Weighted cluster bounds for the two-orbital Kanamori model on the zigzag ladder at n = 5/2

Spin-½ electrons move on an infinite one-dimensional lattice. Each site i also has a second orbital, labelled i′. The bonds are of two types:
  α (first neighbours): j–(j+1)
  β (second neighbours): j–(j+2)
Each site has four bonds.

  H = Σ_bonds [−t T_ij − t′ T_i′j′] + Σ_sites [U d_i + U₂ d_i′ + ε′ n_i′ + U′ n_i n_i′ − J_H(2 S_i·S_i′ + (1/2) n_i n_i′ − P_ii′)],

with T_ij = Σ_σ (c†_iσ c_jσ + h.c.), n_i = n_i↑ + n_i↓, d_i = n_i↑ n_i↓, S_i the spin at i and P_ij = c†_i↑ c†_i↓ c_j↓ c_j↑ + h.c. Here t = 1, t′ = 0.2, U = 4, U₂ = 4, ε′ = 2, U′ = 2 and J_H = 1. There are n = 5/2 electrons per site, and e is the ground-state energy per site. How well do clusters of 2 to 4 sites bound e from below?

Bounds are rounded outwards (lower ones down, upper ones up), and levels are rounded down unless marked “about”. Unless stated otherwise, gaps and percentages come from the printed numbers.

Single bonds. Sharing each site's terms equally among its bonds writes H − μ Σ (n_i + n_i′), with μ = 8, as a sum of two-site operators h.
  α, 1 per cell: h = −T_12 − 0.2 T_1′2′ + (d_1 + d_1′ + d_2 + d_2′) + 0.375(n_1 n_1′ + n_2 n_2′) − 0.5(S_1·S_1′ + S_2·S_2′) + 0.25(P_11′ + P_22′) − 1.5(n_1′ + n_2′) − 2(n_1 + n_2). With N = 0 to 8 electrons the lowest levels are 0, −3, −5.5684, −6.9216, −8.0075, −8.1767, −6.875 − 0.025√2329 ≥ −8.0815, −7.75 and −7.
  β, 1 per cell: the same h as α.
A cell has ⟨Σ (n_i + n_i′)⟩ = 2.5, so e ≥ −8.1767 − 8.1767 + 8 × 2.5 = 3.6466.

Upper bounds come from trial states. Uncorrelated sites, filled at random so as to minimize just the on-site terms, have energy 6. A Hartree–Fock state (local spins up to 0.50 per orbital, a net spin of 0.75 per site) gives e ≤ 5.2043. Matrix-product states of bond dimension 16, 40 and 100 give e ≤ 5.2139, 5.1912 and 5.1831. A gap is the distance from a lower bound to 5.1831, relative to the energy 6 − 5.1831 = 0.8169 gained over the uncorrelated sites.

Anderson's clusters. Averaging a ground state over the lattice's symmetries keeps its energy and gives equivalent terms equal means. So if a cluster operator h has the same total coefficient, for each type of term, as one cell of H − μ Σ (n_i + n_i′), then e − 2.5μ = ⟨h⟩, which is at least the lowest level λ of h over all sectors of particle number and Sᶻ. Each bound has its own best μ, and a cluster's means refer to a mixture of the lowest states of h with the right density. The table gives the lower bound on e when each total is shared equally, and when the shares are optimized.
row | sites | shape | bonds | largest sector | equal weights | optimized | gap | seconds
(a) | 0 1 2 | triangle | 2α 1β | 400 | 4.7845 | 4.8350 | 43% | 0.7
(b) | 0 1 2 3 | two triangles | 3α 2β | 4900 | 4.8263 | 4.9089 | 34% | 12
Optimized, (a) with 3 sites beats every equal-weight row.

Number the sites as listed, from 1. Row (a) has bonds α 12 23, β 13. In its certificate, at μ = 7.61, h is the sum over rows of the coefficient times the average of the operators.
operators | equal share | mean at equal shares (uncertified) | optimized coefficient, rounded
d_i, total 4:
  d_1, d_3 | 2/3 | 0.42 | 4.099
  d_2 | 1/3 | 0.69 | −0.099
d_i′, total 4:
  d_1′, d_3′ | 2/3 | 0.02 | 2.468
  d_2′ | 1/3 | 0.01 | 1.532
n_i n_i′, total 1.5:
  n_1 n_1′, n_3 n_3′ | 2/3 | 1.41 | 1.637
  n_2 n_2′ | 1/3 | 1.67 | −0.137
S_i·S_i′, total −2:
  S_1·S_1′, S_3·S_3′ | 2/3 | 0.12 | −1.909
  S_2·S_2′ | 1/3 | 0.08 | −0.091
P_ii′, total 1:
  P_11′, P_33′ | 2/3 | −0.002 | 0.986
  P_22′ | 1/3 | −0.01 | 0.014
n_i′, total −5.61:
  n_1′, n_3′ | 2/3 | 1.00 | −4.435
  n_2′ | 1/3 | 0.99 | −1.175
n_i, total −7.61:
  n_1, n_3 | 2/3 | 1.40 | −7.571
  n_2 | 1/3 | 1.69 | −0.039
The terms that leave no choice add −(T_12 + T_23)/2 − 0.2(T_1′2′ + T_2′3′)/2 − T_13 − 0.2 T_1′3′.
With 0, 1, 2, … electrons the lowest levels are about 0.00, −4.89, −9.04, −10.79, −12.29, −13.39, −14.190, −14.190, −14.190, −14.190, −13.94, −13.34, −12.44. The proved minimum gives e ≥ −14.1905 + 7.61 × 2.5 = 4.8345. A separate certificate, not shown, has less rounded coefficients, and its own minimum over all particle numbers gives 4.8350. Equal weights let ⟨n_2⟩ exceed ⟨n_1⟩ by 0.29, and the optimum brings both to about 1.45.

Reweighting (a) gains 0.0505, or 13% of its gap at equal weights. By the unrounded bounds of separate runs, reweighting only n_i′ with n_i gives 87% of that gain, only d_i with d_i′ gives 87%, only n_i n_i′ gives 44%, only S_i·S_i′ gives 18% and only P_ii′ gives 1%. Reweighting all but n_i′ with n_i gives 98%, all but d_i with d_i′ gives 99%, all but n_i n_i′ gives 91%, all but S_i·S_i′ gives 99% and all but P_ii′ gives over 99%.

The gap 0.3481 of (a) splits among the terms of H by the difference of their uncertified means:
term | coefficient per site | mean in the bound | in the best trial state | part of the gap
T_ij on α bonds | −1 | 0.32787 | 0.28447 | 0.0434
T_i′j′ on α bonds | −0.2 | 0.22841 | 0.17685 | 0.0103
T_ij on β bonds | −1 | 0.89821 | 0.58262 | 0.3156
T_i′j′ on β bonds | −0.2 | 0.09776 | 0.00390 | 0.0188
d_i | 4 | 0.45152 | 0.50908 | 0.2302
d_i′ | 4 | 0.05218 | 0.00452 | −0.1906
n_i n_i′ | 1.5 | 1.51447 | 1.49890 | −0.0234
S_i·S_i′ | −2 | 0.12814 | 0.10800 | 0.0403
P_ii′ | 1 | −0.00105 | −0.00068 | 0.0004
n_i′ | 2 | 1.04860 | 1.00009 | −0.0970
These approximate parts add up to 0.3480.

Result: 4.9089 ≤ e ≤ 5.1831, a gap of 34%. The lower bound comes from row (b), by a separate certificate that is not shown. The best mean-field energy found, 5.2043, is too high by 0.0212 to 0.2954.